Moment hierarchy for the transverse-field Ising ferromagnet on the doubly decorated diamond lattice, J = (−1, −1), h = 2

Spins 1/2 with Pauli matrices X, Y, Z sit on the infinite diamond lattice with two extra sites in a row on every bond. Its 3D cell has ten sites (A1, A2, B1 to B8), and B3(0,−1,0) is B3 shifted by (0,−1,0) cells. Each cell's twelve bonds form two symmetry classes:
class 1, J₁ = −1: A1–B1, A1–B2, A1–B5, A1–B7, A2–B3(0,−1,0), A2–B4, A2–B6, A2–B8 (making four-arm stars)
class 2, J₂ = −1: B1–B3, B2–B4, B5–B6(1,0,0), B7–B8(0,0,−1) (making dimers)
H = Σ J ZᵢZⱼ − h Σ Xᵢ counts each bond once, with h = 2. Bound the ground-state energy per site, e.

Bounds and proved ranges are rounded outwards (lower ends down, upper ends up). Gaps and percentages come from the printed numbers.

Let z₁, z₂ be the means of ⟨ZZ⟩ over each class and x(A), x(B) those of ⟨X⟩ over each letter's sites. Then e = −0.8 z₁ − 0.4 z₂ − 0.4 x(A) − 1.6 x(B). Squares give a first bound. Products are symmetrized, so that anticommuting strings cancel, and a string outside H is bounded by ±1.
Call A1 site 0 and B1, B2, B5, B7 sites 1 to 4, with T₁ = Z₀Z₁+Z₀Z₂+Z₀Z₃+Z₀Z₄ and T₂ = X₀. For V = −1.17 + 0.15 T₁ + T₂,
  0 ≤ V² = 1.3689 − 0.351 T₁ − 2.34 T₂ + 0.0225 T₁² + 0.3 T₁T₂ + T₂².
On average T₁ = 4z₁, T₂ = x(A), T₁² ≤ 16, T₁T₂ = 0 and T₂² = 1, so −1.404 z₁ − 2.34 x(A) ≥ −2.7289.
Call B1 site 0 and A1, B3 sites 1 to 2, with T₁ = Z₀Z₁, T₂ = Z₀Z₂ and T₃ = X₀. For V = −1.17 + 0.35 T₁ + 0.25 T₂ + T₃,
  0 ≤ V² = 1.3689 − 0.819 T₁ − 0.585 T₂ − 2.34 T₃ + 0.1225 T₁² + 0.175 T₁T₂ + 0.7 T₁T₃ + 0.0625 T₂² + 0.5 T₂T₃ + T₃².
On average T₁ = z₁, T₂ = z₂, T₃ = x(B), T₁² = 1, T₁T₂ ≤ 1, T₁T₃ = 0, T₂² = 1, T₂T₃ = 0 and T₃² = 1, so −0.819 z₁ − 0.585 z₂ − 2.34 x(B) ≥ −2.7289.
Multiplying by 0.1709 and 0.6838 and adding gives e ≥ −2.3324 + R, with the remainder R = −0.00003 z₁ + 0.00003 z₂ − 0.0001 x(A) + 0.0001 x(B) (rounded away from zero). Since z₁ ≤ 1, z₂ ≥ −1, x(A) ≤ 1 and x(B) ≥ −1, R ≥ −0.00026. So e ≥ −2.3327.

Any state bounds e from above. These repeat a unit along the given cell vectors, perhaps with commuting or disjoint gates on top, so that interval arithmetic can evaluate them on the infinite lattice.
optimized unit | repeated by | e ≤
ten unentangled spins | (1,0,0) (0,1,0) (0,0,1) | −2.0520
ten spins with 12 commuting gates exp(−iθSᶻSᶻ), one a bond, in local axes | (1,0,0) (0,1,0) (0,0,1) | −2.1386
one 11-site and one 9-site cluster | (1,0,0) (0,1,2) (0,1,0) | −2.1169
one 10-site cluster joined by two 4-site gates | (1,0,0) (0,1,0) (0,0,1) | −2.1529

The matrix ⟨P†Q⟩ over any list of operators is positive semidefinite in every state. A ground state averaged over symmetries keeps its energy, so entries can be equated under translations and 48 point operations, and many vanish or coincide by spin symmetries and time reversal. Optimizing over the remaining entries, or moments, is a semidefinite program, whose dual certificate is verified in interval arithmetic. Lists are centred on A1 and B1, with 1 included, and reach is the sum of an operator's sites' distances from the centre, in bonds. For example, with A1, B1, B2, B5 as sites 0 to 3, the matrix's real part includes
P \ Q | Z₀ | Z₁ | Z₂ | Z₃ | iY₀
Z₀ | 1 | z₁ | z₁ | z₁ | x(A)
Z₁ | z₁ | 1 | ⟨Z₁Z₂⟩ | ⟨Z₁Z₂⟩ | 0
Z₂ | z₁ | ⟨Z₁Z₂⟩ | 1 | ⟨Z₁Z₂⟩ | 0
Z₃ | z₁ | ⟨Z₁Z₂⟩ | ⟨Z₁Z₂⟩ | 1 | 0
iY₀ | x(A) | 0 | 0 | 0 | 1

rung | operators added (how many at each centre) | moments | e ≥ | relative gap to −2.1529 | uncertified z₁, z₂, x(A), x(B) | seconds
1 | X, Y, Z to reach 1 (15+9); H's own bond strings to reach 1 (4+2) | 17 | −2.2084 | 2.6% | 0.42, 0.39, 0.80, 0.88 | <0.1
2 | X, Y, Z to reach 5 (111+93); H's own bond strings to reach 5 (12+12) | 159 | −2.1677 | 0.69% | 0.33, 0.30, 0.83, 0.91 | 0.2
3 | other Pauli strings on bonds to reach 5 (96+96) | 518 | −2.1576 | 0.22% | 0.29, 0.27, 0.85, 0.92 | 0.6
4 | products of spins two steps apart to reach 2 (90+45) | 879 | −2.1570 | 0.19% | 0.28, 0.27, 0.86, 0.92 | 1
5 | three-spin products to reach 2 (162+27) | 1345 | −2.1568 | 0.18% | 0.28, 0.27, 0.86, 0.92 | 4
6 | X, Y, Z to reach 8 (363+309); H's own bond strings to reach 7 (24+18); other Pauli strings on bonds to reach 7 (192+144); three-spin products to reach 3 (270+135) | 4429 | −2.1565 | 0.17% | 0.28, 0.26, 0.86, 0.93 | 56
Three-spin products live on connected triples.

Starting from rung 5's −2.1568, each group of operators is either dropped or extended by one shell, and the extensions' gains were used to choose rung 6:
operators | e ≥ if dropped | next reach (how many) | moments | e ≥ if extended
X, Y, Z | −2.1595 | 6 (147+147) | 1735 | −2.1566
H's own bond strings | −2.1568 | 7 (24+18) | 1440 | −2.1568
other Pauli strings on bonds | −2.1571 | 7 (192+144) | 1995 | −2.1568
products of spins two steps apart | −2.1570 | 4 (126+126) | 1761 | −2.1568
three-spin products | −2.1570 | 3 (270+135) | 1715 | −2.1568
Dropping X, Y, Z costs most, 0.0027 or 69% of that rung's gap. Of the extensions that were run, that of X, Y, Z gains most, 0.0002 or 5.1% of that rung's gap. Adding other Pauli strings on bonds gained 0.0101 at first, but only 0.0003 of that is lost by dropping them now.

Rung 6 raises the −2.3327 worked out above to −2.1565, with a separate certificate that isn't printed. So −2.1565 ≤ e ≤ −2.1529, which is 0.1009 to 0.1045 below the unentangled state's −2.0520. Quantum Monte Carlo on 640 sites at temperature 1/10 gives an uncertified −2.1568 ± 0.0006, which is 0.0003 below the lower bound, but within its error of it. Minimizing and maximizing a mean under rung 5 and e ≤ −2.1529 bounds it too.
symmetry-averaged mean | rung 6, uncertified | best trial state | proved range
z₁ | 0.279 | 0.264 | 0.225 to 0.345
z₂ | 0.264 | 0.249 | 0.196 to 0.339
x(A) | 0.862 | 0.872 | not run
x(B) | 0.927 | 0.933 | 0.893 to 0.949
ZZ on A1–B3 (2 steps) | 0.114 | not run | 0.054 to 0.203
ZZ on A1–A2 (3 steps) | 0.057 | not run | −0.025 to 0.203
ZZ on A1–B6 (4 steps) | 0.027 | not run | −0.022 to 0.131

At other values of h, rung 5 and a state with commuting gates, its repeating unit and angles chosen afresh for each row, give these bounds, beside the rung's uncertified means:
h | e ≥ | e ≤ | relative gap | z₁ | z₂ | x(A) | x(B) | ZZ on A1–B3
0.5 | −1.2566 | −1.2564 | 0.016% | 0.96 | 0.94 | 0.13 | 0.25 | 0.96
1 | −1.4298 | −1.4278 | 0.14% | 0.82 | 0.76 | 0.31 | 0.51 | 0.81
1.5 | −1.7315 | −1.7171 | 0.84% | 0.53 | 0.48 | 0.62 | 0.77 | 0.45
2.5 | −2.6232 | −2.6137 | 0.36% | 0.21 | 0.21 | 0.92 | 0.96 | 0.07
3 | −3.1018 | −3.0962 | 0.18% | 0.17 | 0.17 | 0.94 | 0.97 | 0.04
4 | −4.0758 | −4.0733 | 0.061% | 0.13 | 0.13 | 0.97 | 0.98 | 0.02